Bounds on the outer moments of Fe²⁴⁺ in its 2¹P state

Fe²⁴⁺ has H = −½∇₁² − ½∇₂² − 26/r₁ − 26/r₂ + 1/r₁₂, in atomic units, in the continuum, with a fixed nucleus. ψ is its lowest ¹P state of odd parity, 2¹P. Enclose ⟨r₁³ + r₂³⟩ and ⟨r₁⁴ + r₂⁴⟩, using Hylleraas trial functions φ: exponentials times polynomials in r₁, r₂ and r₁₂, integrated in interval arithmetic. Bounds are rounded outwards. Widths are taken from the printed bounds; other table entries, intermediate steps and diagnostics use unrounded values.

Temple's L and the floor β are rounded down. The table's values of τ are rounded up.

Dropping the repulsion lowers every level, so the second ¹P level of Fe²⁴⁺ is above the bare 1s3p energy, β = −338(1 + 1/9) = −3380/9 ≈ −375.56. The 286-term function has the energy U = −415.89942429 and variance 0.00104, so Temple gives L = U − 0.00104/40.34 ≈ −415.8994501.

φ = z₂ exp(−26r₁ − 12.5r₂) + (1 ↔ 2) has E ≈ −415.888971, so by Eckart its angle to the 2¹P state has tan θ ≤ τ = √((E − L)/(β − E)) = √(0.010480/40.333) ≈ 0.01612. Expanding ⟨ψ|A|φ⟩ about either state shows that their means differ by at most τ(Δ + Δ_ψ), with Δ and Δ_ψ the standard deviations of A in φ and ψ. For A ≥ 0, Cauchy–Schwarz also gives Weinhold's ⟨A⟩ ≥ (a − τΔ)²/(a(1 + τ²)). The gap limits Δ_ψ: Aψ holds the excitation energy ½⟨|∇A|²⟩, so Δ_ψ² ≤ ⟨|∇A|²⟩/(2(β − U)). That needs higher moments m_n = ⟨r₁ⁿ⟩. Since H ≥ −338 − 26/r₁, the same identity for r₁^(n/2) gives I m_n ≤ 26m_(n−1) + n²m_(n−2)/8, with the ionization energy I ≥ 77.89. From the largest function's m₁ ≤ 0.1293 and m₂ ≤ 0.02640, m₃ ≤ (26×0.02640 + (9/8)×0.1293)/77.89 ≈ 0.0107, m₄ ≤ (26×0.0107 + 2×0.02640)/77.89 ≈ 0.00425, m₅ ≤ (26×0.00425 + (25/8)×0.0107)/77.89 ≈ 0.00185 and m₆ ≤ (26×0.00185 + (9/2)×0.00425)/77.89 ≈ 0.000864.

For A = r₁³ + r₂³, φ's direct term is 0.01387 and its exchange term 0, so the mean is a ≈ 0.01387, with Δ = 0.02096. Here ⟨|∇A|²⟩ = 18m₄, so Δ_ψ² ≤ 9×0.00425/40.34, and ⟨A⟩ ≤ 0.01387 + 0.01612×(0.02096 + 0.03079) ≈ 0.01471. From below, ⟨A⟩ ≥ (0.01387 − 0.01612×0.02096)²/(0.01387×1.0003) ≈ 0.01319.

For A = r₁⁴ + r₂⁴, φ's direct term is 0.004350 and its exchange term 0, so the mean is a ≈ 0.004350, with Δ = 0.01060. Here ⟨|∇A|²⟩ = 32m₆, so Δ_ψ² ≤ 16×0.000864/40.34, and ⟨A⟩ ≤ 0.004350 + 0.01612×(0.01060 + 0.01851) ≈ 0.004820. From below, ⟨A⟩ ≥ (0.004350 − 0.01612×0.01060)²/(0.004350×1.0003) ≈ 0.00401.

Each row takes the same L, and all terms up to a total degree, with the exponents (26, 12.5) from degree 1 and (28.5, 15.5) from degree 6. The coefficients minimize E, but at degree 1 they are then rounded to two digits:
degree | terms | seconds | E − L | τ | ⟨r₁³ + r₂³⟩ in φ | in ψ | ⟨r₁⁴ + r₂⁴⟩ in φ | in ψ
0 | 1 | 0.74 (mostly shared set-up) | 0.0105 | 0.0162 | 0.01387 | [0.0131, 0.0148] | 0.004350 | [0.00401, 0.00482]
1 | 4 | 0.13 | 0.00461 | 0.0107 | 0.01398 | [0.0135, 0.0146] | 0.004399 | [0.00417, 0.00472]
2 | 10 | 0.20 | 0.00122 | 0.00549 | 0.01399 | [0.01375, 0.01428] | 0.004401 | [0.00428, 0.00457]
3 | 20 | 0.28 | 0.000321 | 0.00283 | 0.01398 | [0.01386, 0.01413] | 0.004398 | [0.00433, 0.00449]
4 | 35 | 0.53 | 0.000106 | 0.00162 | 0.013983 | [0.01391, 0.01407] | 0.0043984 | [0.004363, 0.004446]
6 | 84 | 2.9 | 2.72×10⁻⁵ | 0.000822 | 0.013983 | [0.013948, 0.014026] | 0.0043983 | [0.004380, 0.004423]
8 | 165 | 7.5 | 2.60×10⁻⁵ | 0.000803 | 0.013983 | [0.013949, 0.014025] | 0.0043983 | [0.004381, 0.004422]
10 | 286 | 23 | 2.58×10⁻⁵ | 0.000800 | 0.013983 | [0.013949, 0.014025] | 0.0043983 | [0.004381, 0.004422]

The last intervals are 0.54% and 0.93% of their middles wide. From degree 6 on, most of E − L is Temple's own gap U − L, so that only a better L would help much. The largest function's spreads are 0.0211 and 0.0107, against the bounds on Δ_ψ of 0.0308 and 0.0186. What follows uses the last row. The recursion alone overshoots m₃ about 1.5-fold and m₄ 1.9-fold, but it only enters under a square root and multiplied by τ.